O(4) quantum rotors on the nbo net

Each site of the infinite nbo net (the face and edge centres of a cubic lattice, with square-planar bonds) has a unit vector n with 4 components, whose squared angular momentum L² has levels l(l + 2). A site has 4 neighbours.
H = ½ Σ L_i² − 8 Σ_⟨ij⟩ n_i·n_j.
Bound the ground-state energy per site, e.

Bounds are rounded outwards (lower ones down, upper ones up). Gaps come from the printed bounds.

Write the coupling as −16n·γn, where the matrix γ has 1/4 on bonds. Then −1 ≤ γ ≤ 1, and dropping L² gives e ≥ −16. Next give each bond the share |γ_ij| of its ends' kinetic energy. Its ground state is rotation invariant, and there it is |γ_ij| times the pendulum L² − 32 cos θ, with cos θ = n_i·n_j, which is tridiagonal on the zonal harmonics C_l, since cos θ C_l = ((l + 2)C_(l+1) + l C_(l−1))/(2l + 2). Its off-diagonal entries are negative, so putting any positive numbers in place of the C_l bounds it by the least ratio of a row's value to its C_l. Successive ratios C_l/C_(l−1) = 0.667, 0.514, 0.401, 0.318, 0.26, 0.269, 1, 1, … give at least −21.35. The shares add up to ½ per site, so e ≥ −10.675.

Completing a square gives L_i² ≥ div F_i − F_i² for any tangent field F_i. For a matrix B = b(γ), let F_i be the part of (Bn)_i tangent to the sphere, and s = n_i·(Bn)_i. Then L_i² ≥ 3(B_ii − s) + s² − (Bn)_i², and s² − 3s ≥ −9/4. What is left of H is a quadratic form in unit vectors, which its extreme eigenvalue bounds, so
e ≥ (3/2) tr b − 9/8 − ½ max(b² + 32γ),
with the trace taken per site and the maximum over −1 ≤ γ ≤ 1. Closed walks give tr γ² = 4/4² = 1/4, tr γ⁴ = 28/4⁴ and tr γ⁶ = 248/4⁶, while tr γ = tr γ³ = tr γ⁵ = 0.
b = 4.42 − 3.62γ has tr b = 4.42 and b² + 32γ = 19.5364 − 0.0008γ + 13.1044γ² ≤ 32.642, so e ≥ −10.816.
b = 5.59 − 3.43γ − 1.81γ² has tr b = 5.1375 and b² + 32γ = 31.2481 − 6.3474γ − 8.4709γ² + 12.4166γ³ + 3.2761γ⁴ ≤ 32.125, so e ≥ −9.482.
b = 5.66 − 2.83γ − 1.55γ² − 1.06γ³ has tr b = 5.2725 and b² + 32γ = 32.0356 − 0.0356γ − 9.5371γ² − 3.2262γ³ + 8.4021γ⁴ + 3.286γ⁵ + 1.1236γ⁶ ≤ 32.049, so e ≥ −9.241.
The spherical model's b = √(32 − 32γ) has tr b ≥ 5.44139 by Gauss quadrature, so e ≥ −8.963, which is the spin-wave energy less 9/8, but for rounding and the error of that quadrature.

From above, independent rotors with |ψ|² = exp(κ cos θ) have ⟨cos θ⟩ = m(κ) = I₂(κ)/I₁(κ) and energy (3/8)κm − 16m². At κ = 10, m = 0.854185 and e ≤ −8.470. The bound from a Jastrow state, |ψ|² = exp(−0.24 × potential energy), is only −2.663.

The table collects the lower bounds, by the degree of b. Gaps to −8.470 are relative to the best trial state's zero-point energy, −8.470 + 16 = 7.530.
method | e ≥ | gap | seconds
single bonds | −10.675 | 29% | –
degree 1 | −10.816 | 31% | 0.006
degree 2 | −9.482 | 13% | 0.006
degree 3 | −9.241 | 10% | 0.01
degree 5 | −9.025 | 7.4% | 0.04
degree 8 | −8.978 | 6.7% | 0.07
square root | −8.963 | 6.5% | 0.08
So −8.963 ≤ e ≤ −8.470. Second-order perturbation theory gives −(2 × 64)/12 ≈ −10.667, below the proved floor. Spin waves give −16 + 3/2 × 5.442 ≈ −7.84, above a trial state.

With the coupling scaled, and the better lower bound's gap relative to the size of the upper bound:
factor | e ≥ (bonds) | e ≥ (square root) | e ≤ | state | gap
1/8 | −0.551 | −0.240 | −0.136 | Jastrow | 76%
1/4 | −1.669 | −1.044 | −0.748 | product | 40%
1/2 | −4.43 | −3.36 | −2.96 | product | 14%
2 | −24.20 | −21.59 | −20.95 | product | 3.1%
4 | −52.70 | −48.81 | −47.97 | product | 1.8%
16 | −233.00 | −224.48 | −223.00 | product | 0.66%